Nine spin-polarized fermions on Haldane's sphere at 2l = 12 with dipolar repulsion

N = 9 spin-polarized fermions share the 13 orbitals of one Landau level on a sphere, a finite shell with l = 6. That is the value 2l = (5/3) N − 3 of the Read–Rezayi ν = 3/5 state. With n_m the number of pairs of angular momentum 2l − m (m odd), and Haldane's pseudopotentials V_m as coefficients,
H = 2.6973 n₁ + 0.3847 n₃ + 0.1945 n₅ + 0.1346 n₇ + 0.109 n₉ + 0.0981 n₁₁.
These are the rounded values for 10/r³ in the n = 0 Landau level, with r the chord in magnetic lengths ℓ and radius √6. There is no neutralizing background. Bound the ground-state energy E.

Bounds are rounded outwards (lower ones down, upper ones up), and the certificate's constant down. Gaps come from the printed numbers.

The 6 numbers n_m ≥ 0 sum to 36. Spread evenly over the pair states they give 34.5243, the mean energy of all 715 states. The occupations 1110001111110 of the L_z orbitals give E ≤ 31.6596. An unrestricted determinant (70 ms) gives E ≤ 30.7687. The best vector in 43 occupation states (10 ms) gives E ≤ 30.0750. Gaps to the best upper bound are given as shares of the 4.4493 gained below that mean.

Minimizing ⟨H⟩ over mean n_m, under conditions that every state obeys, bounds E from below. The rank-k density multipole has the square G_k = 9 + 2 Σ R_k(m) n_m ≥ 0, where the 6j symbol in R_k(m) = 13(−1)^m{6 6 12−m; 6 6 k} makes it a polynomial in x = (12 − m)(13 − m)/84 − 1: R₁ = x, R₂ = (84 x² + x − 28)/55. The four holes form h_m = n_m − (5/13) w_m ≥ 0 pairs in a channel of w_m states, so n₁ ≥ 115/13, n₃ ≥ 95/13, n₅ ≥ 75/13 and so on.
With G₁ alone, the minimum 10.5262 has n₃ = 315/17 and n₅ = 297/17, where R₁ ≈ 0.071, −0.333 and G₁ = 0. Dually, with rounded multipliers, every V_m ≥ 0.3511 + 0.4699 R₁, and Σ R_k n_m ≥ −4.5, so E ≥ 36·0.3511 − 4.5·0.4699 ≥ 10.5250.
With G₁ and G₂ alone, the minimum 19.0159 has n₁ = 297/91, n₃ = 171/7 and n₁₁ = 108/13, where R₂ ≈ 0, −0.500, 0.929 and G₁ = G₂ = 0. Dually, again with rounded multipliers, every V_m ≥ 1.1063 + 2.7841 R₁ + 1.8411 R₂, so E ≥ 36·1.1063 − 4.5·4.6252 ≥ 19.0134.
With G₁, …, G₃ alone, the minimum 24.6148 has n₁ ≈ 6.05, n₃ ≈ 17.63, n₇ = 319/51 and n₉ = 473/78, where R₃ ≈ −0.393, −0.143, 0.325, −0.269 and G₁ = G₂ = G₃ = 0.
With G₁, …, G₆ alone, the minimum 24.6913 has n₁ ≈ 6.10, n₃ ≈ 17.47, n₇ ≈ 7.15, n₉ ≈ 4.43 and n₁₁ ≈ 0.862, where R₆ ≈ −0.204, −0.166, 0.172, −0.455, 0.500 and G₁ = G₂ = G₃ = G₆ = 0.
Each row gives the bound, and the multipole that its minimum violates most, both from unrounded n_m.
conditions | E ≥ | gap | worst multipole | time
G_k, k ≤ 1 | 10.5262 | 439% | G₂ = −22 | <1 ms
G_k, k ≤ 2 | 19.0159 | 249% | G₇ = −16 | <1 ms
G_k, k ≤ 3 | 24.6148 | 123% | G₇ = −5.5 | <1 ms
G_k, k ≤ 4 | 24.6148 | 123% | G₇ = −5.5 | <1 ms
G_k, k ≤ 5 | 24.6148 | 123% | G₇ = −5.5 | <1 ms
G_k, k ≤ 6 | 24.6913 | 121% | G₇ = −8.0 | <1 ms
G_k, k ≤ 8 | 25.8782 | 94% | all ≥ 0 | <1 ms
all G_k, holes | 29.9708 | 2.3% | all ≥ 0 | 2 ms

A rounded certificate for the full linear program subtracts
0.2036 G₁ + 0.0508 G₉ + 2.0956 h₁ + 0.1028 h₉ + 0.1186 h₁₁
from H, leaving the constant 16.662015 and pair energies ≥ 0.369643. So E ≥ 36·0.369643 + 16.662015 ≥ 29.9691. The best trial state's excess of 0.1059 over that sits, by unrounded values, in G₉ (72%), h₉ (23%) and h₁₁ (3%), with the other 2% in smaller terms. The unrounded certificate, which isn't printed, proves the stronger 29.9708.

For cubic O, O†O + OO† has no three-body part, so it constrains the n_m too. Its positivity for O = a†a†a† (T1: 13 blocks up to 2×2, 20 ms) leaves the bound as it is. Adding O = a†a†a (T2: 17 blocks up to 6×6, 50 ms) gives 30.0702 (gap 0.11%). In all, 30.0702 ≤ E ≤ 30.0750, with the lower bound from the run with T2, whose own certificate isn't printed.

The mean n_m at each optimum, and the structure factor from all the unrounded n_m (uncertified):
m | x | spread evenly | linear program | + T1, T2 | best trial
1 | 0.57 | 10.62 | 8.85 | 8.85 | 8.85
3 | 0.07 | 8.77 | 7.61 | 8.46 | 8.50
5 | −0.33 | 6.92 | 11.08 | 9.31 | 9.22
7 | −0.64 | 5.08 | 4.62 | 5.27 | 5.31
9 | −0.86 | 3.23 | 2.69 | 2.97 | 2.93
11 | −0.98 | 1.38 | 1.15 | 1.15 | 1.19
G_k/9 for k = 1, …, 12, linear program: 0, 0.01, 0.95, 0.51, 0.04, 0.54, 0.79, 0.35, 0, 0.09, 0.31, 0.42.
+ T1, T2: 0.00, 0.11, 0.79, 0.48, 0.28, 0.47, 0.55, 0.34, 0.16, 0.17, 0.27, 0.39.
Best trial: 0.00, 0.11, 0.78, 0.48, 0.29, 0.48, 0.53, 0.34, 0.17, 0.16, 0.27, 0.39.

Adding ⟨H⟩ ≤ 30.0755 (just above the upper bound) and extremizing each quantity proves that every ground state has 8.84 ≤ ⟨n₁⟩ ≤ 8.85, 8.44 ≤ ⟨n₃⟩ ≤ 8.54, 6.78 ≤ ⟨G₃⟩ ≤ 7.21 and G₁ ≤ 0.0228. As L(L + 1) = 42 G₁, its angular momentum is L = 0, out of a possible 18.